Effective mass along ∇x from the ground state's density, in a tetragonal lattice with space group P4₂nm

In the infinite continuum, H = −∇² + (∇²√ρ)/√ρ has ground state √ρ, where

ρ = 1 + 0.4 C₁ + 0.2 C₂ − 0.5 C₃
C₁ = cos x cos z + cos y cos z
C₂ = cos x sin z + cos y sin z
C₃ = sin x sin y sin z

The coordinates are the phases of the reciprocal basis vectors, in which ∇² = ∂x² + ∂y² + 1.5∂z². For small k along ∇x the lowest band is φ|k|². Bound φ = m/m*, which is also a mean-field condensate's superfluid fraction at this density.

Bounds are rounded outwards (lower ones down, upper ones up). Percentages come from the printed numbers.

For periodic u, the state √ρ exp(iκ(x + u)) has energy κ²J, where J = ⟨ρ|∇(x + u)|²⟩ is a mean over the cell. The best u is exact to order κ², so φ = min J. Subdividing the cell proves 0.1 ≤ ρ ≤ 1.9, so φ ≥ 0.1. By Cauchy–Schwarz, any conserved current also gives a lower bound. A uniform one gives φ ≥ 1/⟨1/ρ⟩ ≥ 0.81, and straight streamlines (Leggett) the mean of each line's harmonic mean, φ ≥ 0.90. At fixed x, ρ averages to 1, so no u(x) improves on φ ≤ 1.

Any u has a residual r = ∇·ρ∇(x + u), and correcting it would lower J by exactly ⟨r (−∇·ρ∇)⁻¹ r⟩. Replacing ρ there by its extremes puts the minimum between J − R/0.1 and J − R/1.9, where R = ⟨r (−∇²)⁻¹ r⟩. These 20 waves are needed, with −∇²f = tf:

wave | t | mean square
f₁ = sin x sin z | 2.5 | 1/4
f₂ = sin x cos z | 2.5 | 1/4
f₃ = cos x sin y sin z | 3.5 | 1/8
f₄ = sin y | 1 | 1/2
f₅ = sin x cos y | 2 | 1/4
f₆ = sin 2x | 4 | 1/2
f₇ = cos 2x sin y | 5 | 1/4
f₈ = cos x sin 2y | 5 | 1/4
f₉ = sin y sin 2z | 7 | 1/4
f₁₀ = sin y cos 2z | 7 | 1/4
f₁₁ = sin 2x cos 2y | 8 | 1/4
f₁₂ = sin x cos y sin 2z | 8 | 1/8
f₁₃ = sin x cos y cos 2z | 8 | 1/8
f₁₄ = sin 2x sin 2z | 10 | 1/4
f₁₅ = sin 2x cos 2z | 10 | 1/4
f₁₆ = cos 2x sin y sin 2z | 11 | 1/8
f₁₇ = cos 2x sin y cos 2z | 11 | 1/8
f₁₈ = cos x sin 2y sin 2z | 11 | 1/8
f₁₉ = cos x sin 2y cos 2z | 11 | 1/8
f₂₀ = sin 2x cos 2y cos 2z | 14 | 1/8

∇x·∇C₁ = −f₂, ∇x·∇C₂ = −f₁ and ∇x·∇C₃ = f₃. So u = 0 has r = −0.2 f₁ − 0.4 f₂ − 0.5 f₃ and R = 0.2²×(1/4)/2.5 + 0.4²×(1/4)/2.5 + 0.5²×(1/8)/3.5 ≈ 0.02893, giving 0.710 ≤ φ ≤ 0.985, which gains nothing from below. Next vary u in f₁, f₂ and f₃.

−∇·(C₁∇f₁) = 2 f₁₂ + (5/4) f₁₄
−∇·(C₂∇f₁) = (1/2) f₅ + (1/2) f₆ − 2 f₁₃ − (5/4) f₁₅
−∇·(C₃∇f₁) = −(1/2) f₇ − (3/4) f₁₀ + (5/4) f₁₇
−∇·(C₁∇f₂) = (1/2) f₅ + (1/2) f₆ + 2 f₁₃ + (5/4) f₁₅
−∇·(C₂∇f₂) = 2 f₁₂ + (5/4) f₁₄
−∇·(C₃∇f₂) = (3/4) f₉ − (5/4) f₁₆
−∇·(C₁∇f₃) = f₉ + (3/2) f₁₆ + (3/2) f₁₈
−∇·(C₂∇f₃) = (1/4) f₄ + (3/4) f₇ + (3/4) f₈ − f₁₀ − (3/2) f₁₇ − (3/2) f₁₉
−∇·(C₃∇f₃) = (1/4) f₆ − (1/2) f₁₁ − (5/8) f₁₅ + (7/8) f₂₀

With coefficients c₁, c₂ and c₃, J = 1 + 0.1 c₁ + 0.2 c₂ + 0.125 c₃ + 0.625 c₁² + 0.625 c₂² + 0.4375 c₃². Near its minimum, u = −0.08 f₁ − 0.16 f₂ − 0.14 f₃ has J ≈ 0.9711 and
r = −0.01 f₃ + 0.007 f₄ + 0.04 f₅ + 0.0225 f₆ + 0.041 f₇ + 0.021 f₈ − 0.004 f₉ + 0.002 f₁₀ + 0.035 f₁₁ + 0.128 f₁₂ + 0.096 f₁₃ + 0.08 f₁₄ + 0.10375 f₁₅ + 0.184 f₁₆ − 0.092 f₁₇ + 0.084 f₁₈ − 0.042 f₁₉ − 0.06125 f₂₀.
Then R ≈ 0.00188 (its largest parts being 20% from f₁₆, 14% from f₁₅ and 14% from f₁₂), so 0.952 ≤ φ ≤ 0.971. The best u has the symmetry of ∇x·∇ρ, and all such waves up to a cutoff give:

symmetrized waves in u | J ≤ | φ ≥ | φ ≤ | width/(1 − φ) | time
6 with t ≤ 3.5 | 0.971 | 0.953 | 0.970 | 54% | 1 ms
15 with t ≤ 6.5 | 0.971 | 0.954 | 0.970 | 51% | 1 ms
33 with t ≤ 11 | 0.9690 | 0.9667 | 0.9689 | 7.0% | 1 ms
75 with t ≤ 19 | 0.96878 | 0.96772 | 0.96873 | 3.2% | 2 ms
167 with t ≤ 33.5 | 0.96866 | 0.96848 | 0.96865 | 0.54% | 4 ms
368 with t ≤ 57.5 | 0.968628 | 0.968612 | 0.968627 | 0.048% | 10 ms
487 with t ≤ 69 | 0.9686263 | 0.9686197 | 0.9686259 | 0.020% | 14 ms

So 1.0323903 ≤ m*/m ≤ 1.0323970. Second order in ρ − 1 gives 1 − 0.02893, which is provably too high, by about 7.8% of 1 − φ. Along ∇z, φ lies in [0.9174, 0.9175], so that direction is heavier.

Changing the modulation gives:

ρ | second order | certified φ
1 + 0.2 C₁ + 0.1 C₂ − 0.25 C₃ | 0.9928 | [0.9926, 0.9927]
1 + 0.2 C₂ − 0.5 C₃ | 0.9871 | [0.9866, 0.9867]
1 + 0.4 C₁ − 0.5 C₃ | 0.9751 | [0.9734, 0.9735]
1 + 0.4 C₁ + 0.2 C₂ | 0.9800 | [0.9786, 0.9787]